The head of the 1 ← 0 band of ⁸⁶Sr¹²⁷I

For the ²Σ⁺ state of ⁸⁶Sr¹²⁷I, with electron spin ignored, let ρ = r/(3.036 Å) > 0 be the scaled bond length and z = 1 − 1/ρ. At rotational quantum number J, in cm⁻¹,

H_J = 0.0357(−d²/dρ² + J(J + 1)/ρ²) + V, V = 191400z² − 242000z³ − 133000z⁴ + 348000z⁵ + 14000000z⁶.

The constant B = 0.0357 belongs to the reduced mass 51.229 u. V was fitted to CCSD(T)/def2-TZVPP energies from 2.74 to 3.38 Å (rms error 0.5 cm⁻¹ about its unrounded minimum) and made to keep a single well outside that range; the rounded numbers define H_J.

Its eigenvalues are E(v, J), v = 0, 1, …. The R branch has lines R(J) = E(1, J + 1) − E(0, J). Find a J at which they stop rising and turn back, and prove it. All claims are about this model, not about experiment.

Bounds, including derived ones, are rounded outwards (lower ones down, upper ones up). Widths come from the rounded bounds, not all of which are printed.

An uncertified grid solution has rotational constants B₀ = 0.0356476 and B₁ = 0.0355429. With m = J + 1 the lines are then near 164.56 + 0.0711905m − 0.0001047m², highest at J ≈ 339.0. The centrifugal term −4Dm³, with D = 0.0357²/191400 = 6.66×10⁻⁹, moves this to 303.6, and the grid's own lines peak at J = 299. A proof needs opposite signs for

R(299) − R(298) = E(1, 300) − E(1, 299) − E(0, 299) + E(0, 298),
R(300) − R(299) = E(1, 301) − E(1, 300) − E(0, 300) + E(0, 299).

Upper bounds alone decide neither. Sharp lower bounds up to v = 1 need a rough one on v = 2. Sturm's theorem gives V ≥ 155000(z + 0.0026)² − 6 on z < 1. This Kratzer potential has the exact levels 155000·1.0026²·(1 − g/n²) − 6, with g = 155000/0.0357 = 4341736.69 and n = v + ½ + √(g + (J + ½)²). Hence E(2, 298) ≥ 3489.2 (n = 2107.455806), E(2, 299) ≥ 3509.7 (n = 2107.597847), E(2, 300) ≥ 3530.3 (n = 2107.740353) and E(2, 301) ≥ 3550.9 (n = 2107.883325).

At J = 300, the 2 functions ρ^(2252.5 + k) exp(−2210ρ), k = 0, 1, have Ritz values θ = 3246.941, 3401.984, rounded up. The residuals (H − θᵢ)φᵢ of the Ritz vectors have the Gram matrix

G ≈ [3.594, −1.069; −1.069, 13.94].

The distances to 3530.3 are d = 283.4, 128.3. Lehmann's lower bounds are the eigenvalues of the matrix form of Temple's formula,

θᵢδᵢⱼ − Gᵢⱼ/√(dᵢdⱼ) ≈ [3246.928, 0.006; 0.006, 3401.874],

namely E(0, 300) ≥ 3246.927 and E(1, 300) ≥ 3401.874.

The table's first two rows take their upper bounds from ρ^2252.5 to ρ^2253.5, times exp(−2210ρ), and each later row adds one power at either end. Widths of enclosures are relative to 2B = 0.0714, the spacing of lines near the band's origin. Bounds that are not printed are kept to 7 decimals. Lehmann's times leave out optimizing the Kratzer potential and the exponents.

lower bounds | width of E(0, 300) | width of E(1, 300) | R(299) − R(298) | R(300) − R(299) | time
Kratzer | 8380% | 22700% | [−23, 23] | [−23, 23] | 200 ms
Lehmann, 2 functions | 20% | 154% | [−0.13, 0.13] | [−0.13, 0.13] | 20 ms
Lehmann, 4 functions | 0.094% | 150% | [−0.11, 0.11] | [−0.11, 0.11] | 20 ms
Lehmann, 6 functions | 0.0050% | 0.086% | [0.00010, 0.00024] | [−0.00017, −0.00003] | 30 ms
Lehmann, 8 functions | 0.00014% | 0.00042% | [0.0001674, 0.0001682] | [−0.0000983, −0.0000974] | 30 ms
Lehmann, 10 functions | 0.00014% | 0.00014% | [0.0001677, 0.0001681] | [−0.0000980, −0.0000976] | 40 ms

Both signs are first decided with 6 functions. The last row gives

J | E(0, J) | E(1, J + 1) | R(J)
298 | [3205.6698914, 3205.6698915] | [3381.3537204, 3381.3537205] | [175.6838289, 175.6838291]
299 | [3226.2692299, 3226.2692300] | [3401.9532268, 3401.9532269] | [175.6839968, 175.6839970]
300 | [3246.9325972, 3246.9325973] | [3422.6164963, 3422.6164964] | [175.6838990, 175.6838992]

So the R branch of ⁸⁶Sr¹²⁷I turns back at J = 299, about 11.1 cm⁻¹ above the band's origin. The rigid estimate 339.0 is 40 lines too late, and the corrected one, 303.6, is 5 lines too late.

Gaps and ratios use the printed bounds unless stated. Intermediate decimals and uncertified values are each rounded from full precision, but the formula for the lines and both estimates of J use the printed constants.